Electrons at fillings 1/9, 2/7 and 1/2 of graphene's N = 1 Landau level, near a weaker dielectric

Spin-polarized electrons on the infinite plane are confined to graphene's N = 1 Landau level, with ν particles per flux quantum. Lengths are in magnetic lengths ℓ, and energies in e²/ℓ. A half-space with 0.25 times the host's permittivity begins at distance 0.8, which gives each unit charge an image 0.6. The pair potential is v(r) = 1/r + 0.6/√(r² + 2.56), with transform v̂(k) = 2π(1 + 0.6 exp(−1.6k))/k. The level's form factor is F = 1 − (1/4)x, with x = k². We bound ε, the least interaction energy per particle less the uniform mean field, in this projected model.

Bounds are rounded outwards: lower ones and their terms down, and upper ones (the trial states' energies) up. Gaps and percentages come from the printed numbers.

The guiding centres Rⱼ have a structure factor s = ⟨|Σⱼ exp(ik·Rⱼ)|²⟩/N ≥ 0, averaged over angles and without the mean density's peak. Write x = k² and [f] = ∫s f exp(−x/2) dx. A particle has on average aₘ = 2ν − 2(−1)ᵐ + [Lₘ] ≥ 0 partners of relative angular momentum m, with Laguerre's Lₘ(x). The statistics make aₘ = 0 for even m. With U = (1 − (1/4)x)² v̂/(4π), ε = ε₀ + [U]/2, where ε₀ = −½∫U exp(−x/2) dx = −0.55921, rounded down. Since s ≥ 0, any W ≤ U has [W] ≤ [U]. A certificate is a W whose moment the constraints bound from below. Interval arithmetic proves each inequality for all x > 0.

Those are the pair constraints. For three-fermion operators O, ⟨O†O + OO†⟩ ≥ 0 gives matrix conditions on the same unknowns. T2 is for a pair with odd m and a hole with angular momentum j about it, up to some m + j. Its diagonal is aₘ/4 + [ψ] ≥ 1, where ψ = 2(i!/(i + l)!) xˡ Lᵢ⁽ˡ⁾(x)² exp(−x/2), i = min(m, j) and l = |m − j|. T1 is for three particles, up to some total angular momentum, and starts with 3a₁ + a₃ ≥ 16 − 16/(3ν).

ν = 1/9.
W = 0.423L₀ + 0.228L₁ + 0.119L₂ + 0.051L₃ + 0.021L₄ + 0.008L₅ = 0.85 − 0.743x + 0.478x²/2 − 0.215x³/6 + 0.061x⁴/24 − 0.008x⁵/120 ≤ U

x | 0.5 | 1.1 | 2 | 4.9 | 7 | 12.9
U | 0.6462 | 0.2787 | 0.0939 | 0.0116 | 0.1072 | 0.6905
W | 0.5339 | 0.2778 | 0.0719 | 0.0088 | 0.0512 | 0.6835

So [W] = 0.552 − 1.7ν + 0.228a₁ + 0.051a₃ + 0.008a₅, and ε ≥ −0.55921 + 0.18155 = −0.37766.

ν = 2/7.
W = 0.2943L₀ + 0.1354L₁ + 0.0618L₂ + 0.0154L₃ + 0.0035L₄ + 0.0005L₅ = 0.5109 − 0.3217x + 0.134x²/2 − 0.0344x³/6 + 0.006x⁴/24 − 0.0005x⁵/120 ≤ U

x | 0.5 | 1 | 2.2 | 4 | 7.8 | 10 | 15 | 20.1
U | 0.6462 | 0.3153 | 0.0721 | 0 | 0.1627 | 0.3571 | 0.9775 | 1.808
W | 0.3661 | 0.2507 | 0.0720 | −0.0111 | 0.1622 | 0.3439 | 0.9026 | 1.691

So [W] = 0.4166 − 1.0218ν + 0.1354a₁ + 0.0154a₃ + 0.0005a₅, and ε ≥ −0.55921 + 0.06232 = −0.49689.

ν = 1/2. Use T2 for m = 1 and j = 4, with ψ = (1/12)x³(4 − x)² exp(−x/2). The optimum with pair constraints alone violates it, with a₁/4 + [ψ] = 0.578.
W = 0.3545L₀ + 0.20755L₁ + 0.0853L₂ + 0.0652L₃ + 0.0225L₄ − 0.0026L₆ + 0.0478ψ = 0.73245 − 0.64815x + 0.3769x²/2 − 0.1032x³/6 − 0.0165x⁴/24 + 0.0156x⁵/120 − 0.0026x⁶/720 + 0.0478ψ ≤ U

x | 0.5 | 1 | 2.4 | 5 | 7 | 10 | 18.9
U | 0.6462 | 0.3153 | 0.0542 | 0.0142 | 0.1072 | 0.3571 | 1.597
W | 0.4580 | 0.2767 | 0.0539 | 0.0140 | 0.0106 | −0.6239 | 1.340

So [W] ≥ 0.0369 + 0.0478(a₁/4 + [ψ] − 1) + 0.0652(3a₁ + a₃ − 16/3), and ε ≥ −0.5593 + 0.0184 = −0.5409.

Upper bounds come from Hartree–Fock states. Uniform occupation gives νε₀, and each density wave adds its direct energy less its exchange. One crystal that converged poorly is left out.

State | ν = 1/9 | ν = 2/7 | ν = 1/2
uniform occupation | −0.0621 | −0.1597 | −0.279
stripes | −0.2912 (period 6.5) | −0.4046 (period 4.6) | −0.464 (period 4.2)
triangular Wigner crystal | −0.3460 | −0.4530 | −0.479
triangular crystal of 2-particle bubbles | −0.1735 | −0.3834 | −0.470
triangular crystal of 3-particle bubbles | – | – | −0.449

Optimized lower bounds follow, first from the pair constraints up to a given m, and last with one group of them left out.

Constraints | ν = 1/9 | ν = 2/7 | ν = 1/2 | Time
s ≥ 0 alone | −0.5593 | −0.5593 | −0.560 | –
m ≤ 1 | −0.4995 | −0.5393 | −0.560 | 0.04 s
m ≤ 3 | −0.4035 | −0.4985 | −0.560 | 0.05 s
m ≤ 5 | −0.3765 | −0.4968 | −0.560 | 0.06 s
m ≤ 7 | −0.3645 | −0.4961 | −0.555 | 0.07 s
m ≤ 11 | −0.3566 | −0.4957 | −0.555 | 0.09 s
m ≤ 15 | −0.3555 | −0.4954 | −0.555 | 0.1 s
m ≤ 19 | −0.3555 | −0.4953 | −0.555 | 0.1 s
pairs and T1 to 15 | −0.3555 | −0.4953 | −0.534 | 0.2 s
pairs and T2 to 4 | −0.3555 | −0.4953 | −0.553 | 0.2 s
pairs and T2 to 10 | −0.3555 | −0.4884 | −0.529 | 0.4 s
pairs and T1 to 15 and T2 to 16 | −0.3554 | −0.4847 | −0.527 | 1.6 s
m ≤ 19 without the statistics' zeros | −0.3555 | −0.4963 | −0.558 | –
m ≤ 19 without aₘ ≥ 0 | −0.5512 | −0.5528 | −0.555 | –

With gaps relative to the best trial state's gain over uniform occupation:
At ν = 1/9, −0.3554 ≤ ε ≤ −0.3460 (3.3%); T1 and T2 close 1.1% of the gap that pairs leave.
At ν = 2/7, −0.4847 ≤ ε ≤ −0.4530 (11%); T1 and T2 close 25% of the gap that pairs leave.
At ν = 1/2, −0.527 ≤ ε ≤ −0.479 (24%); T1 and T2 close 37% of the gap that pairs leave.

The first amplitudes at the relaxations' optima are uncertified, and 0 means under 0.0005.

m | 1 | 3 | 5 | 7
pseudopotential Vₘ | 0.689 | 0.444 | 0.349 | 0.297
ν = 1/9: aₘ with pair constraints | 0 | 0 | 0 | 0
with T1 and T2 | 0 | 0 | 0 | 0
in the best trial state | 0 | 0.0007 | 0.01 | 0.06
ν = 2/7: aₘ with pair constraints | 0 | 0 | 2.73 | 3.58
with T1 and T2 | 0 | 0.56 | 2.50 | 1.21
in the best trial state | 0.13 | 0.90 | 1.81 | 1.74
ν = 1/2: aₘ with pair constraints | 0.17 | 4.61 | 1.65 | 0
with T1 and T2 | 0.71 | 3.20 | 2.04 | 1.28
in the best trial state | 1.18 | 2.57 | 1.99 | 1.50